Ising dimerized zigzag chain, with J₁, J₂, J₃, J₄, J₅ and h

Each cell of an infinite dimerized zigzag chain has spins a and b, each ±1. A prime marks a spin of the previous cell, and a double prime one of the cell before that. The energy is the sum over cells of w = J₁ab + J₂ab′ + J₃(aa′ + bb′) + J₄(aa″ + bb″) + J₅(abb′ + aa′b′) − h(a + b). Bound the least energy per cell, E₀, over all sequences, for (J₁, J₂, J₃, J₄, J₅, h) = (−9, 9, −3, 6, 7, 1), (9, 9, 2, 8, −5, 9) and (4, −6, −3, 5, −2, 5).

Write a cell (a, b) as U = ++, X = +−, Y = −+ or D = −−. A sequence is a walk v → v′ on 16 states, the last two cells, and w(x) is the cost of appending x. For any function u, u(v′) − u(v) telescopes, so E₀ ≥ min [w + u(v′) − u(v)] over all steps. Any cycle's mean cost is an upper bound, and the best u reaches the minimum mean cycle.

For (−9, 9, −3, 6, 7, 1), no step is cheaper than appending U to DX, so E₀ ≥ −9 − 9 − 12 − 14 − 2 = −46. Let fₖ(v) = min [w + fₖ₋₁(v′)], with f₀ = 0, be the least cost of k steps from v.

v | w(U) | w(X) | w(Y) | w(D) | f₁ | f₂ | f₃ | f₄
UU | 18 | 18 | −14 | −22 | −22 | −52 | −78 | −92
UX | −22 | −6 | 38 | −10 | −22 | −48 | −66 | −88
UY | 10 | 10 | −6 | −14 | −14 | −32 | −58 | −84
UD | −2 | 14 | 18 | −30 | −30 | −56 | −70 | −88
XU | 6 | 30 | −26 | −10 | −26 | −40 | −66 | −84
XX | −34 | 6 | 26 | 2 | −34 | −60 | −74 | −100
XY | −2 | 22 | −18 | −2 | −18 | −20 | −54 | −80
XD | −14 | 26 | 6 | −18 | −18 | −44 | −58 | −76
YU | 6 | 6 | −2 | −10 | −10 | −40 | −66 | −80
YX | −34 | −18 | 50 | 2 | −34 | −60 | −78 | −100
YY | −2 | −2 | 6 | −2 | −2 | −36 | −62 | −80
YD | −14 | 2 | 30 | −18 | −18 | −44 | −70 | −84
DU | −6 | 18 | −14 | 2 | −14 | −28 | −58 | −84
DX | −46 | −6 | 38 | 14 | −46 | −72 | −86 | −112
DY | −14 | 10 | −6 | 10 | −14 | −24 | −54 | −80
DD | −26 | 14 | 18 | −6 | −26 | −40 | −58 | −84

Cutting the walk into free pieces of k steps gives E₀ ≥ min fₖ/k = −46, −36, −86/3, −28. Karp's algorithm finds the cycle (UUDD), which gives E₀ ≤ −21, leaving gaps of 44%, 26%, 13%, 12%. Gaps are relative to the full range of the energy per cell, from the minimum to the maximum mean cycle, 57. Take u = min [fₖ + 21k] over k = 0 to 4. Then no excess Δ = w + u(v′) − u(v) + 21 is negative:

v | u | Δ(U) | Δ(X) | Δ(Y) | Δ(D)
UU | −15 | 39 | 48 | 22 | 0
UX | −6 | 0 | 3 | 65 | 15
UY | 0 | 28 | 13 | 15 | 0
UD | −14 | 33 | 19 | 53 | 0
XU | −5 | 17 | 50 | 0 | 2
XX | −18 | 0 | 27 | 65 | 39
XY | 0 | 16 | 25 | 3 | 12
XD | −2 | 9 | 19 | 29 | 0
YU | −3 | 15 | 24 | 22 | 0
YX | −18 | 0 | 3 | 89 | 39
YY | 0 | 16 | 1 | 27 | 12
YD | −7 | 14 | 0 | 58 | 5
DU | 0 | 0 | 33 | 7 | 9
DX | −30 | 0 | 27 | 89 | 63
DY | 0 | 4 | 13 | 15 | 24
DD | −5 | 0 | 10 | 44 | 15

Δ vanishes along DD → DU → UU → UD → DD, which repeats (UUDD), so E₀ = J₁ − 2J₄ = −21. The only other such cycle, (UYDX), shares no state with it, so there is no residual entropy. Now vary h ≥ 0 alone. As E₀ is concave, certificates at the crossings and limits (not shown) prove the whole table.

a ground state | E₀ | range
(UUDD) | −21 | 0 ≤ h ≤ 15/2
(UYX) | (−48 − 2h)/3 | 15/2 ≤ h ≤ 27
(U) | 20 − 2h | h ≥ 27

For (9, 9, 2, 8, −5, 9), no step is cheaper than appending X to YD, so E₀ ≥ −9 − 9 − 16 − 10 = −44.

v | w(U) | w(X) | w(Y) | w(D) | f₁ | f₂ | f₃ | f₄
UU | 10 | 0 | −8 | −2 | −8 | −30 | −60 | −84
UX | 8 | −14 | −14 | 20 | −14 | −44 | −74 | −84
UY | 16 | 6 | −14 | −8 | −14 | −52 | −76 | −100
UD | −6 | −28 | 0 | 34 | −28 | −52 | −76 | −102
XU | −6 | 16 | −24 | 14 | −24 | −38 | −76 | −100
XX | −8 | 2 | −30 | 36 | −30 | −60 | −70 | −100
XY | 0 | 22 | −30 | 8 | −30 | −40 | −70 | −100
XD | −22 | −12 | −16 | 50 | −22 | −44 | −60 | −86
YU | −6 | −16 | 8 | 14 | −16 | −30 | −60 | −90
YX | −8 | −30 | 2 | 36 | −30 | −60 | −90 | −100
YY | 0 | −10 | 2 | 8 | −10 | −40 | −70 | −100
YD | −22 | −44 | 16 | 50 | −44 | −68 | −92 | −118
DU | −22 | 0 | −8 | 30 | −22 | −30 | −60 | −84
DX | −24 | −14 | −14 | 52 | −24 | −48 | −74 | −100
DY | −16 | 6 | −14 | 24 | −16 | −32 | −54 | −84
DD | −38 | −28 | 0 | 66 | −38 | −60 | −76 | −102

So E₀ ≥ min fₖ/k = −44, −34, −92/3, −59/2. Karp's algorithm finds the cycle (UYDX), which gives E₀ ≤ −25, leaving gaps of 21%, 9.9%, 6.2%, 4.9%. Gaps are relative to the full range, 91. Take u = min [fₖ + 25k] over k = 0 to 4. Then no excess Δ = w + u(v′) − u(v) + 25 is negative:

v | u | Δ(U) | Δ(X) | Δ(Y) | Δ(D)
UU | 0 | 35 | 25 | 15 | 20
UX | 0 | 32 | 1 | 6 | 45
UY | −2 | 43 | 18 | 13 | 0
UD | −3 | 22 | 0 | 28 | 49
XU | −1 | 20 | 42 | 0 | 37
XX | −10 | 26 | 27 | 0 | 71
XY | −5 | 30 | 37 | 0 | 19
XD | 0 | 3 | 13 | 9 | 62
YU | 0 | 19 | 9 | 31 | 36
YX | −15 | 31 | 0 | 37 | 76
YY | 0 | 25 | 0 | 27 | 14
YD | −19 | 22 | 0 | 60 | 81
DU | 0 | 3 | 25 | 15 | 52
DX | 0 | 0 | 1 | 6 | 77
DY | 0 | 9 | 16 | 11 | 30
DD | −13 | 0 | 10 | 38 | 91

Δ vanishes along DX → XU → UY → YD → DX, which repeats (UYDX), so E₀ = −J₂ − 2J₄ = −25. The only other such cycle, (XXYY), shares no state with it, so there is no residual entropy. Now vary J₃ alone.

a ground state | E₀ | range
(X) | 2J₃ − 2 | J₃ ≤ −13
(XXYYD) | (2J₃ − 114)/5 | −13 ≤ J₃ ≤ −11/2
(UYDX) | −25 | −11/2 ≤ J₃ ≤ 29/2
(XYD) | (−46 − 2J₃)/3 | 29/2 ≤ J₃ ≤ 47/2
(UD) | 16 − 2J₃ | J₃ ≥ 47/2

For (4, −6, −3, 5, −2, 5), no step is cheaper than appending U to DU, so E₀ ≥ 4 − 6 − 6 − 10 − 4 − 10 = −32.

v | w(U) | w(X) | w(Y) | w(D) | f₁ | f₂ | f₃ | f₄
UU | −12 | −10 | 6 | 16 | −12 | −24 | −36 | −54
UX | 14 | −4 | −8 | −2 | −8 | −22 | −44 | −66
UY | −2 | 0 | −4 | 6 | −4 | −24 | −38 | −50
UD | 16 | −2 | −10 | −4 | −10 | −32 | −54 | −66
XU | −22 | 0 | −4 | 26 | −22 | −34 | −46 | −58
XX | 4 | 6 | −18 | 8 | −18 | −32 | −52 | −66
XY | −12 | 10 | −14 | 16 | −14 | −34 | −48 | −60
XD | 6 | 8 | −20 | 6 | −20 | −42 | −64 | −76
YU | −22 | −20 | 16 | 26 | −22 | −34 | −46 | −64
YX | 4 | −14 | 2 | 8 | −14 | −32 | −46 | −66
YY | −12 | −10 | 6 | 16 | −12 | −34 | −46 | −58
YD | 6 | −12 | 0 | 6 | −12 | −26 | −44 | −56
DU | −32 | −10 | 6 | 36 | −32 | −44 | −56 | −68
DX | −6 | −4 | −8 | 18 | −8 | −28 | −42 | −56
DY | −22 | 0 | −4 | 26 | −22 | −44 | −56 | −68
DD | −4 | −2 | −10 | 16 | −10 | −36 | −54 | −66

So E₀ ≥ min fₖ/k = −32, −22, −64/3, −19. Karp's algorithm finds the cycle (UXDY), which gives E₀ ≤ −16, leaving gaps of 38%, 14%, 13%, 7.1%. Gaps are relative to the full range, 42. Take u = min [fₖ + 16k] over k = 0 to 4. Then no excess Δ = w + u(v′) − u(v) + 16 is negative:

v | u | Δ(U) | Δ(X) | Δ(Y) | Δ(D)
UU | 0 | 4 | 4 | 22 | 26
UX | −2 | 26 | 10 | 8 | 0
UY | 0 | 8 | 14 | 10 | 22
UD | −6 | 22 | 20 | 0 | 12
XU | −6 | 0 | 20 | 18 | 42
XX | −4 | 18 | 22 | 0 | 12
XY | −2 | 0 | 26 | 2 | 34
XD | −16 | 22 | 40 | 0 | 32
YU | −6 | 0 | 0 | 38 | 42
YX | −2 | 16 | 0 | 18 | 10
YY | −2 | 0 | 6 | 22 | 34
YD | 0 | 6 | 4 | 4 | 16
DU | −16 | 0 | 20 | 38 | 62
DX | 0 | 4 | 8 | 6 | 18
DY | −12 | 0 | 26 | 22 | 54
DD | −6 | 2 | 20 | 0 | 32

Δ vanishes along DY → YU → UX → XD → DY, which repeats (UXDY), so E₀ = J₂ − 2J₄ = −16. No other cycle ties. A cheapest fault, …(UXDY) UUXDY (UXDY)…, pays 4 on UU → UX. Now vary J₃ alone.

a ground state | E₀ | range
(U) | 2J₃ − 6 | J₃ ≤ −5
(UXDY) | −16 | −5 ≤ J₃ ≤ 1
(UXY) | (−46 − 2J₃)/3 | 1 ≤ J₃ ≤ 23/2
(XY) | −2J₃ | J₃ ≥ 23/2